Zero-point isotope shift between ¹⁶O¹⁹F and ¹⁸O¹⁹F

The ²Π state of ¹⁶O¹⁹F, not rotating and with electron spin ignored, is modelled in cm⁻¹ on the whole line by

H = −12.1328 d²/dx² + V, V = 23240y² + 2200y³ − 700y⁴ − 2000y⁵, y = 1 − e⁻ˣ < 1.

Here x = 2.5(r − 1.358) for a bond length r in Å, and the reduced mass 8.68388 u gives the kinetic coefficient K = 12.1328. V was fitted to CCSD(T)/def2-TZVPP energies from 1.15 to 1.71 Å (rms error 5 cm⁻¹ about its unrounded minimum) and made to keep a single well outside that range; the rounded numbers define H.

For ¹⁸O¹⁹F (reduced mass 9.24264 u) V is the same and K = 11.3994. With E(K) the lowest eigenvalue, bound Δ = E(12.1328) − E(11.3994), and the rms spread of r in ¹⁶O¹⁹F. All claims are about this model, not about experiment.

Bounds, including derived ones and any figure marked "at least", are rounded outwards (lower ones down, upper ones up). Percentages of Δ come from the printed bounds, and ⟨V⟩ is the printed upper bound less the kinetic energy.

Sturm's theorem gives V ≥ 22123(y + 0.0014)² − 0.87, a Morse curve, so at each K used below

E(K) ≥ 1.0014√(22123K) − K/4 − 0.87.

This is 514.9 for ¹⁶O¹⁹F and 499.1 for ¹⁸O¹⁹F. The state exp(−px − be⁻ˣ) has kinetic energy Kp/2. For ¹⁶O¹⁹F, p = 43.27 and b = 43.7 give 262.4931 and ⟨V⟩ ≈ 265.4530, so E ≤ 527.9461, with energy variance 37.79. For ¹⁸O¹⁹F, p = 44.67 and b = 45.1 give 254.6056 and ⟨V⟩ ≈ 257.2256, so E ≤ 511.8312, with energy variance 34.96. From V ≥ 22200(y + 0.003)² − 5, the next levels are at least 1529 and 1483. Temple's inequality subtracts 37.79/1001.1 and 34.96/971.17, leaving the lower bounds 527.9083 and 511.7952.

Subtracting gives 3 ≤ Δ ≤ 29 with the Morse bound. But H is linear in K, so E(K) is concave, and the slope Δ/0.7334 lies between those of chords reaching a distance h further out on either side, to fictitious masses. Errors in E are then multiplied by 0.7334/h, while curvature costs more as h grows. With h = 6, the Morse formula gives E(18.1328) ≥ 628.8 and E(5.3994) ≥ 343.8, so

(628.8 − 527.9461)/6 ≤ Δ/0.7334 ≤ (511.8312 − 343.8)/6, or 12.3 ≤ Δ ≤ 20.6.

The table repeats this with three grades of bound on E, each also calculated at the fictitious masses. The last multiplies the trial state by a sextic in y (6 ms per mass), which gives [527.934638, 527.934640] and [511.820359, 511.820361] for the two real ones.

Δ from | Morse | Temple | Temple, 7 functions
subtraction | [3, 29] | [16.077, 16.151] | [16.114277, 16.114281]
h = 6 | [12.3, 20.6] | [14.2, 19.5] | [14.2, 19.5]
h = 2 | [10, 22] | [15.2, 17.2] | [15.2, 17.2]
h = 0.5 | [−4, 35] | [15.64, 16.61] | [15.70, 16.56]
h = 0.1 | [−81, 110] | [15.5, 16.7] | [15.83, 16.41]
h = 0.02 | [−464, 482] | [14.4, 17.7] | [15.85, 16.38]

With the Morse bound, chords at h = 6 narrow the width from 161% of Δ to 52%. With Temple's, subtraction (0.46% of Δ) beats the best chords (6.0%, at h = 0.5). With 7 functions, subtraction (2.5×10⁻⁵% of Δ) beats the best chords (3.3%, at h = 0.02). The table's best ends give 16.114277 ≤ Δ ≤ 16.114281 cm⁻¹. The harmonic rule √23240·(√12.1328 − √11.3994) = 16.29917 is too high by at least 0.18; less the Morse term 0.7334/4 it is 16.11582, too high by at least 0.0015.

The slope dE/dK is ⟨−d²/dx²⟩. Chords to K = 12.1328 ± 0.01, with 11 functions, put it between 21.6264 and 21.6355, so Heisenberg's inequality gives Var x ≥ 1/(4·21.6355). In the other direction, the sum rule Σₙ(Eₙ − E₀)|x₀ₙ|² = 12.1328 gives Var x ≤ 12.1328/(E₁ − E₀). From V ≥ 22400(y + 0.006)² − 18, E₂ ≥ 2528, and Lehmann's method with 10 functions proves E₁ − E₀ ≥ 1039.6. Dividing by the scale 2.5 Å⁻¹, the rms spread of r in ¹⁶O¹⁹F lies in [4.299, 4.322] pm. A grid solution has 4.311 pm, with 0.98% of the sum rule beyond n = 1 (both uncertified). The harmonic value 4.2754 pm is too low by at least 0.023 pm.

Gaps and ratios use the printed bounds unless stated. Intermediate decimals and uncertified values are each rounded from full precision.